The three lowest ¹P° levels of O⁶⁺, with all forces screened at κ = 0.015

Two electrons move in continuous space around a fixed nucleus of charge 8. In atomic units,
H = p₁²/2 + p₂²/2 − 8exp(−0.015r₁)/r₁ − 8exp(−0.015r₂)/r₂ + exp(−0.015r₁₂)/r₁₂.
The ¹P° sector has L = 1, odd parity and symmetry in the positions of 1 and 2. Its continuum starts at E∞, the screened 1s energy of O⁷⁺. Enclose its lowest levels E₁ ≤ E₂ ≤ E₃, relative to the binding energies Bₖ = E∞ − Eₖ, taking the bound on E₄ from a homotopy.

Bounds and the final ranges are rounded outwards (lower ends down, upper ends up), but Ritz values along the path to the nearest. Gaps, shortfalls and margins come from the printed numbers, unless stated otherwise.

The start. Dropping exp(−0.015r₁₂)/r₁₂ leaves H(0), two electrons in −8exp(−0.015r)/r. Counting nodes in interval arithmetic gives −31.88016854 ≤ E∞ ≤ −31.88016853. Every other orbital lies above −7.9, and twice that exceeds E∞, so below E∞ one electron stays in 1s. Screening raises a level by between 0 and 0.12:
orbital | Coulomb | screened ≥ | Coulomb + 0.12
2p | −8.0000 | −7.8807 | −7.8800
3p | −3.5556 | −3.4371 | −3.4356
4p | −2.0000 | −1.8827 | −1.8800
5p | −1.2800 | −1.1641 | −1.1600
6p | −0.8889 | −0.7748 | −0.7689
7p | −0.6531 | −0.5409 | −0.5331
8p | −0.5000 | −0.3902 | −0.3800
9p | −0.3951 | −0.2877 | −0.2751
10p | −0.3200 | −0.2154 | −0.2000
Adding E∞, the lowest ¹P° levels of H(0) are at least −39.761 (1s2p), −35.318 (1s3p), −33.763 (1s4p), −33.045 (1s5p), −32.655 (1s6p), −32.422 (1s7p), −32.271 (1s8p), −32.168 (1s9p) and −32.096 (1s10p).

The homotopy. H(t) = H(0) + t exp(−0.015r₁₂)/r₁₂ increases with t, so a lower bound on a level holds for all later t. Each step picks a t at which level j is still under the known bound ρ on level j + 1, and bounds level j by Temple's inequality, Eⱼ ≥ ⟨H⟩ − σ²/(ρ − ⟨H⟩), for a function of 165 terms with variance σ². It starts from H(0)'s level 6, and rounds each bound down:
t | known | ⟨H(t)⟩ | σ² | new
1 | E₆ ≥ −32.422 | −32.4600 | 2.63e-5 | E₅ ≥ −32.461
1 | E₅ ≥ −32.461 | −32.7532 | 0.00106 | E₄ ≥ −32.757
So the index falls from 6 to 4, and that level's Ritz value at t = 1 is −32.757.

The lowest Ritz values along the path, in the homotopy's space of 165 terms:
t | E₁ | E₂ | E₃ | E₄ | E₅
0 | −39.761 | −35.317 | −33.763 | −33.044 | −32.655
0.25 | −39.255 | −35.098 | −33.642 | −32.968 | −32.603
0.5 | −38.768 | −34.886 | −33.525 | −32.895 | −32.554
0.75 | −38.300 | −34.682 | −33.412 | −32.825 | −32.506
1 | −37.850 | −34.486 | −33.304 | −32.757 | −32.460

Temple and Lehmann. Take the bound on E₄ as ρ = −32.757. No level lies between E₃ and ρ, so (H − E₃)(H + 32.757) ≥ 0. Any ψ with ⟨H⟩ < −32.757 and variance σ² then gives E₃ ≥ ⟨H⟩ − σ²/(−32.757 − ⟨H⟩). Temple's bound uses the third Rayleigh–Ritz function, and Lehmann's the function that maximizes the right-hand side, among
ψ = [w₂P(Ω) + w₁P(Ω − 2)] exp(−8r₁ − 2.3r₂) + w₂P(Ω − 2) exp(−12r₁ − 12r₂) + (1 ↔ 2),
where wⱼ = xⱼ + iyⱼ, and each P(n) is any polynomial of degree n in r₁, r₂, r₁₂ (absent for n < 0). The table gives the Ritz upper bound, that function's variance, the two lower bounds, and the gap from Lehmann to Ritz.
Ω | terms | Ritz | σ² | Temple | Lehmann | gap/B₃ | seconds
1 | 4 | −1.4 | 458 | – | – | – | 0.07
2 | 12 | −32.838 | 6.73 | −116 | −34.6 | 1.2 | 0.2
3 | 28 | −33.262 | 0.841 | −35.0 | −33.46 | 0.14 | 0.4
4 | 55 | −33.300 | 0.141 | −33.56 | −33.317 | 0.012 | 0.8
5 | 96 | −33.3036 | 0.0112 | −33.325 | −33.3051 | 0.0011 | 2
6 | 154 | −33.30386 | 8.92e-4 | −33.3055 | −33.30400 | 9.8e-5 | 4
Up to Ω = 1 the Ritz value exceeds −32.757, so no lower bound is given. Interval arithmetic certifies −33.30400 ≤ E₃ ≤ −33.30386, and the upper bound gives the scale B₃ ≈ 1.424.

A certificate of 10 terms:
ψ = (1 − 0.77r₂ + 0.12r₁₂ − 1.3r₂² − 0.087r₁₂² + 0.73r₂³ + 0.028r₂r₁₂²) w₂ exp(−8r₁ − 2.3r₂) + (0.011) w₁ exp(−8r₁ − 2.3r₂) + (1.1r₁ + 1.3r₁₂) w₂ exp(−12r₁ − 12r₂) + (1 ↔ 2)
has ⟨H⟩ ≈ −33.253 and σ² ≈ 0.1524. Subtracting 0.1524/0.496 gives E₃ ≥ −33.57, which is 0.19 B₃ short of the upper bound. Refitting without each term in turn, with unrounded coefficients, multiplies the shortfall by 3.5, 1.5, 1.4, 4.5, 1.3, 5.7, 1.2, 1.1, 1.2, 1.5.

Uncertified moments of three trial functions for E₃, where a cusp is the mean logarithmic slope of ψ at contact:
function | Ritz, Ω = 2 | Lehmann, Ω = 2 (mostly level 2) | Ritz, Ω = 6
⟨r₁⟩ = ⟨r₂⟩ | 1.128 | 1.086 | 1.743
⟨r₁₂⟩ | 2.078 | 1.993 | 3.304
⟨1/r₁₂⟩ | 0.9563 | 0.6610 | 0.4405
cusp in r₁ (Kato's value: −8) | −7.938 | −8.004 | −8.000

Level 2. The lower bound on E₃, rounded down, now serves as ρ = −33.31, with
ψ = [w₂P(Ω) + w₁P(Ω − 2)] exp(−8r₁ − 3r₂) + w₂P(Ω − 2) exp(−12r₁ − 12r₂) + (1 ↔ 2).
Ω | terms | Ritz | σ² | Temple | Lehmann | gap/B₂ | seconds
1 | 4 | −34.01 | 4.02 | −39.8 | −38.0 | 1.5 | 0.05
2 | 12 | −34.45 | 0.721 | −35.09 | −34.65 | 0.077 | 0.2
3 | 28 | −34.484 | 0.106 | −34.575 | −34.508 | 0.0092 | 0.4
4 | 55 | −34.4859 | 0.00800 | −34.4928 | −34.4889 | 0.0012 | 0.9
5 | 96 | −34.48597 | 8.76e-4 | −34.48672 | −34.48632 | 1.3e-4 | 2
6 | 154 | −34.485976 | 7.08e-5 | −34.486037 | −34.486008 | 1.2e-5 | 5
At Ω = 2, by the unrounded values, Lehmann gives up about 0.013 in ⟨H⟩ to cut σ² from 0.721 to 0.225. So −34.486008 ≤ E₂ ≤ −34.485976, and the upper bound gives the scale B₂ ≈ 2.606.

A certificate of 9 terms:
ψ = (1 − 0.84r₂ + 0.27r₁₂ − 0.11r₁r₂ + 0.1r₁r₁₂ − 0.24r₁₂² − 0.46r₂³ − 0.26r₂²r₁₂ + 0.22r₂r₁₂²) w₂ exp(−8r₁ − 3r₂) + (1 ↔ 2)
has ⟨H⟩ ≈ −34.4816 and σ² ≈ 0.0665. Subtracting 0.0665/1.1716 gives E₂ ≥ −34.539, which is 0.020 B₂ short of the upper bound. Refitted without each term in turn, the shortfall grows by factors of 20, 5.9, 3.3, 1.1, 1.1, 2.6, 3.3, 1.2, 1.5.

What mattered for E₂. With the space at Ω = 5 restricted in one way at a time, the unrounded bounds lie this far from the unrounded Ritz value at Ω = 6, in units of B₂:
restriction | terms | Ritz above | Lehmann below
full space | 96 | 1.2e-6 | 1.3e-4
without exp(−12r₁ − 12r₂) | 76 | 8.8e-6 | 0.0012
no r₁₂ in P | 41 | 7.3e-4 | 0.031
even powers of r₁₂ in P | 60 | 1.7e-4 | 0.025
P linear in r₁₂ | 68 | 2.1e-5 | 0.0049
P quadratic in r₁₂ | 84 | 2.1e-6 | 4.7e-4
only the factor w₂ | 76 | 1.3e-6 | 1.5e-4

Level 1. The lower bound on E₂, rounded down, now serves as ρ = −34.49, with
ψ = [w₂P(Ω) + w₁P(Ω − 2)] exp(−8r₁ − 5.9r₂) + w₂P(Ω − 2) exp(−12r₁ − 12r₂) + (1 ↔ 2).
Ω | terms | Ritz | σ² | Temple | Lehmann | gap/B₁ | seconds
0 | 1 | −34.8857 | 67.6 | −206 | −206 | 29 | 0.04
1 | 4 | −37.3949 | 12.78 | −41.8 | −39.2 | 0.30 | 0.06
2 | 12 | −37.7987 | 3.51 | −38.9 | −37.92 | 0.020 | 0.3
3 | 28 | −37.8462 | 0.470 | −37.99 | −37.8552 | 0.0015 | 0.5
4 | 55 | −37.85020 | 0.0409 | −37.863 | −37.85081 | 1.0e-4 | 1
5 | 96 | −37.850453 | 0.00277 | −37.85128 | −37.850499 | 7.7e-6 | 2
6 | 154 | −37.8504665 | 1.56e-4 | −37.850513 | −37.8504704 | 6.5e-7 | 5
At Ω = 2, by the unrounded values, Lehmann gives up about 0.069 in ⟨H⟩ to cut σ² from 3.51 to 0.612. So −37.8504704 ≤ E₁ ≤ −37.8504665, and the upper bound gives the scale B₁ ≈ 5.970.

A certificate of 8 terms:
ψ = (r₂ − 0.34r₁r₂ + 0.32r₁r₁₂ + 1.1r₂³) w₂ exp(−8r₁ − 5.9r₂) + (0.17 − 0.23r₂) w₁ exp(−8r₁ − 5.9r₂) + (0.037 + 0.19r₁₂) w₂ exp(−12r₁ − 12r₂) + (1 ↔ 2)
has ⟨H⟩ ≈ −37.8132 and σ² ≈ 0.319. Subtracting 0.319/3.3232 gives E₁ ≥ −37.910, which is 0.010 B₁ short of the upper bound. Refitted without each term in turn, the shortfall grows by factors of 50, 3.6, 3.7, 12, 16, 5.4, 1.3, 1.7.

Where the slack in E₁ is. By quadrature, each range of the larger distance holds these shares of the Ritz function's probability and variance:
max(r₁, r₂) | probability at Ω = 5 | σ² at Ω = 2 | σ² at Ω = 5
below 0.06 | < 0.1% | 6.3% | 24.1%
0.06 to 0.2 | 0.8% | 43.9% | 27.3%
0.2 to 0.7 | 52.4% | 33.2% | 19.5%
0.7 to 2 | 46.6% | 16.5% | 24.1%
above 2 | 0.2% | 0.1% | 5.0%

What the starting level buys:
start at t = 0 | steps in t | E₄ ≥ | margin over E₃'s upper bound, in B₃
E₄ ≥ −33.045 | none | −33.045 | 0.18
E₅ ≥ −32.655 | 1 | −32.758 | 0.38
E₆ ≥ −32.422 | 1, 1 | −32.757 | 0.38
E₇ ≥ −32.271 | 1, 1, 1 | −32.757 | 0.38
E₈ ≥ −32.168 | 0.96, 1, 1, 1 | −32.757 | 0.38
E₉ ≥ −32.096 | 0.875, 1, 1, 1, 1 | −32.757 | 0.38

What follows. One unit of energy is about 27.211 eV, and the approximate values come from the lower ends. The last 2 columns show how far each lower bound falls short of the best upper one, divided by that level's scale.
k | Bₖ | ≈ Bₖ in eV | H(0) | Lehmann
1 | 5.9702979 to 5.9703019 | 162 | 0.32 | 6.5e-7
2 | 2.605807 to 2.605840 | 70.9 | 0.32 | 1.2e-5
3 | 1.42369 to 1.42384 | 38.7 | 0.32 | 9.8e-5
The fourth ¹P° level is bound by at most 0.88.